Ground-state positivity for eight Pauli strings on two qubits

Each site has a spin ½ with Pauli matrices X, Y, Z, and a string is a product of these. Without a trial state, bound ⟨O⟩ from below in every ground state, for
  (a) H = X₁X₂ − Z₁X₂ + Y₁X₂ − X₁Z₂ − 3Z₁Z₂ − Y₁Z₂ + 2X₁Y₂ − Y₁Y₂
    O = X₁Z₂
  (b) H = −X₁X₂ − Z₁X₂ + 3Y₁X₂ + 2X₁Z₂ − 2Z₁Z₂ − 3Y₁Z₂ − 3X₁Y₂ − 2Y₁Y₂
    O = X₁Y₂
  (c) H = X₁X₂ + 2Z₁X₂ − Y₁X₂ − X₁Z₂ + 2Z₁Z₂ − Y₁Z₂ + X₁Y₂ + Y₁Y₂
    O = −Z₁Z₂

Lower bounds are rounded down. Percentages come from the rounded numbers as printed.

(a) No operator A can lower a ground state's energy E₀, so ⟨A†[H, A]⟩ = ⟨A†(H − E₀)A⟩ ≥ 0. Write Re for the Hermitian part. A commutator with H has mean 0 in any eigenstate. Take
  A₁ = 4Y₂ − 5iZ₁X₂
    [H, A₁] = 8iX₁Z₂ − 10Y₁ − 8iZ₁Z₂ + 8iY₁Z₂ + 10X₁ + 8iX₁X₂ + 24iZ₁X₂ − 30Y₂ + 8iY₁X₂
    Re(A₁†[H, A₁]) = −240 − 82X₁X₂ − 80Y₁Y₂ + 32Z₁X₂ − 82Y₁X₂ + 80X₁Y₂ + 32X₁Z₂ + 246Z₁Z₂ + 32Y₁Z₂
  A₂ = Y₁Z₂ − iZ₁ + Z₁Y₂ + 2X₁Y₂ + iY₂ + iX₁
    [H, A₂] = −2Y₁X₂ + 6Y₁Z₂ + 2iZ₂ − 4X₁Z₂ + 8iX₂ − 2iY₂ − 4Z₁X₂ + 2iZ₁ + 4iX₁ − 4Y₁Y₂ − 4iY₁ − 2Z₁Y₂ − 2X₁Y₂
    Re(A₂†[H, A₂]) = 12Y₁X₂ + 8Z₁Y₂ − 2X₁Y₂ + 24X₁Z₂ − 8Y₁Y₂ + 16Z₁Z₂ + 14Y₁Z₂ − 22Z₁X₂ + 2X₁X₂
  i[H, Y₂]/2 = −X₁Z₂ + Z₁Z₂ − Y₁Z₂ − X₁X₂ − 3Z₁X₂ − Y₁X₂, whose mean is 0
  i[H, Y₁]/2 = −Z₁X₂ − X₁X₂ + Z₁Z₂ − 3X₁Z₂ − 2Z₁Y₂, whose mean is 0
  i[H, Z₁]/2 = Y₁X₂ − X₁X₂ − Y₁Z₂ + X₁Z₂ + 2Y₁Y₂ + X₁Y₂, whose mean is 0
  i[H, X₂]/2 = X₁Y₂ + 3Z₁Y₂ + Y₁Y₂ + 2X₁Z₂ − Y₁Z₂, whose mean is 0
Let W = Re(A₁†[H, A₁]) + Re(A₂†[H, A₂]) + 129(i[H, Y₂]/2) − 377(i[H, Y₁]/2) + 171(i[H, Z₁]/2) − 254(i[H, X₂]/2), and compare it with O term by term:
operator | coefficient in W | in 721·O
X₁Z₂ | 32 + 24 + 129·(−1) − 377·(−3) + 171 − 254·2 = 721 | 721
X₁X₂ | −82 + 2 + 129·(−1) − 377·(−1) + 171·(−1) = −3 | 0
Y₁Y₂ | −80 − 8 + 171·2 − 254 = 0 | 0
Z₁X₂ | 32 − 22 + 129·(−3) − 377·(−1) = 0 | 0
Y₁X₂ | −82 + 12 + 129·(−1) + 171 = −28 | 0
X₁Y₂ | 80 − 2 + 171 − 254 = −5 | 0
Z₁Z₂ | 246 + 16 + 129 − 377 = 14 | 0
Y₁Z₂ | 32 + 14 + 129·(−1) + 171·(−1) − 254·(−1) = 0 | 0
Z₁Y₂ | 8 − 377·(−2) − 254·3 = 0 | 0
1 | −240 | 0
So 721·O = W + 240 + 3X₁X₂ + 28Y₁X₂ + 5X₁Y₂ − 14Z₁Z₂. As ⟨W⟩ ≥ 0 and no string's mean exceeds 1 in size, ⟨O⟩ ≥ (240 − 3 − 28 − 5 − 14)/721 = 190/721 ≥ 0.2635.

Numerically (uncertified) the mean is 0.287, of which the bound proves 92%.

(b) Take
  A₁ = 8Y₁ + 11iZ₁Y₂ + 5iZ₁X₂ + 2iX₁X₂ − 3X₂ − 2iZ₁Z₂ + 4iX₁Z₂ + 3Z₂
    [H, A₁] = −16iZ₁X₂ − 12iY₁Z₂ − 64Y₁ + 2X₁ + 8Y₂ − 6iX₁Y₂ − 2iX₁X₂ + 10Z₂ − 12Z₁ − 30iZ₁Y₂ − 20X₂ + 14iX₁Z₂ + 32iZ₁Z₂ − 12iY₁X₂
    Re(A₁†[H, A₁]) = −844 + 260X₁X₂ + 96Y₁Y₂ − 82Z₁Y₂ − 72Z₁X₂ − 120Y₁Z₂ + 892X₁Y₂ + 44Y₁X₂ − 10Z₁Z₂ − 248X₁Z₂
  i[H, Z₂]/2 = −X₁Y₂ − Z₁Y₂ + 3Y₁Y₂ + 3X₁X₂ + 2Y₁X₂, whose mean is 0
  i[H, X₂]/2 = −2X₁Y₂ + 2Z₁Y₂ + 3Y₁Y₂ − 3X₁Z₂ − 2Y₁Z₂, whose mean is 0
  i[H, Z₁]/2 = −Y₁X₂ − 3X₁X₂ + 2Y₁Z₂ + 3X₁Z₂ − 3Y₁Y₂ + 2X₁Y₂, whose mean is 0
Let W = Re(A₁†[H, A₁]) + 28(i[H, Z₂]/2) + 55(i[H, X₂]/2) + 115(i[H, Z₁]/2):
operator | in W | in 984·O
X₁Y₂ | 892 + 28·(−1) + 55·(−2) + 115·2 = 984 | 984
X₁X₂ | 260 + 28·3 + 115·(−3) = −1 | 0
Y₁Y₂ | 96 + 28·3 + 55·3 + 115·(−3) = 0 | 0
Z₁Y₂ | −82 + 28·(−1) + 55·2 = 0 | 0
Z₁X₂ | −72 | 0
Y₁Z₂ | −120 + 55·(−2) + 115·2 = 0 | 0
Y₁X₂ | 44 + 28·2 + 115·(−1) = −15 | 0
Z₁Z₂ | −10 | 0
X₁Z₂ | −248 + 55·(−3) + 115·3 = −68 | 0
1 | −844 | 0
So 984·O = W + 844 + X₁X₂ + 72Z₁X₂ + 15Y₁X₂ + 10Z₁Z₂ + 68X₁Z₂. Thus ⟨O⟩ ≥ (844 − 1 − 72 − 15 − 10 − 68)/984 = 113/164 ≥ 0.6890.

Numerically the mean is 0.739, of which the bound proves 93%.

(c) Take
  A₁ = 8Z₁X₂ − Z₁Z₂ + 2iZ₂ − 6iY₂
    [H, A₁] = −18iY₁ − 4Y₁Y₂ + 4X₁Y₂ + 12X₁Z₂ + 36iY₂ + 8Z₁Y₂ + 24Z₁Z₂ − 14iX₁ − 12Y₁Z₂ + 8X₁X₂ − 24Z₁X₂ + 8Y₁X₂
    Re(A₁†[H, A₁]) = −432 − 228X₁X₂ + 6X₁Z₂ − 34Y₁Z₂ + 228Y₁Y₂ − 196Z₁X₂ − 432Z₁Z₂ + 188Y₁X₂ + 188X₁Y₂ − 48Z₁Y₂
  A₂ = 7X₂ + 2iZ₁Y₂ − 2Z₁ + Y₁ + 6iX₁Z₂ + 8iY₁Z₂
    [H, A₂] = 28X₁ − 18iY₁Z₂ + 4iY₁X₂ + 2iZ₁X₂ − 4Y₂ + 30iZ₁Y₂ + 4Z₁ − 8Z₂ − 20X₂ − 10iY₁Y₂ − 18iX₁Y₂ − 20Y₁ − 14iX₁Z₂ − 2iZ₁Z₂
    Re(A₂†[H, A₂]) = −336 + 414X₁X₂ − 258Y₁Y₂ − 512Z₁Z₂ + 136Z₁X₂ + 10Y₁Z₂ + 188X₁Z₂ − 280Y₁X₂ − 204X₁Y₂ − 48Z₁Y₂
  i[H, Y₂]/2 = −X₁Z₂ − 2Z₁Z₂ + Y₁Z₂ − X₁X₂ + 2Z₁X₂ − Y₁X₂, whose mean is 0
  i[H, Y₁]/2 = −Z₁X₂ + 2X₁X₂ + Z₁Z₂ + 2X₁Z₂ − Z₁Y₂, whose mean is 0
  i[H, X₁]/2 = −2Y₁X₂ − Z₁X₂ − 2Y₁Z₂ − Z₁Z₂ + Z₁Y₂, whose mean is 0
Let W = Re(A₁†[H, A₁]) + Re(A₂†[H, A₂]) − 40(i[H, Y₂]/2) − 117(i[H, Y₁]/2) − 26(i[H, X₁]/2):
operator | in W | in 955·O
Z₁Z₂ | −432 − 512 − 40·(−2) − 117 − 26·(−1) = −955 | −955
X₁X₂ | −228 + 414 − 40·(−1) − 117·2 = −8 | 0
X₁Z₂ | 6 + 188 − 40·(−1) − 117·2 = 0 | 0
Y₁Z₂ | −34 + 10 − 40 − 26·(−2) = −12 | 0
Y₁Y₂ | 228 − 258 = −30 | 0
Z₁X₂ | −196 + 136 − 40·2 − 117·(−1) − 26·(−1) = 3 | 0
Y₁X₂ | 188 − 280 − 40·(−1) − 26·(−2) = 0 | 0
X₁Y₂ | 188 − 204 = −16 | 0
Z₁Y₂ | −48 − 48 − 117·(−1) − 26 = −5 | 0
1 | −432 − 336 = −768 | 0
So 955·O = W + 768 + 8X₁X₂ + 12Y₁Z₂ + 30Y₁Y₂ − 3Z₁X₂ + 16X₁Y₂ + 5Z₁Y₂. Thus ⟨O⟩ ≥ (768 − 8 − 12 − 30 − 3 − 16 − 5)/955 = 694/955 ≥ 0.7267.

Numerically the mean is 0.778, of which the bound proves 93%.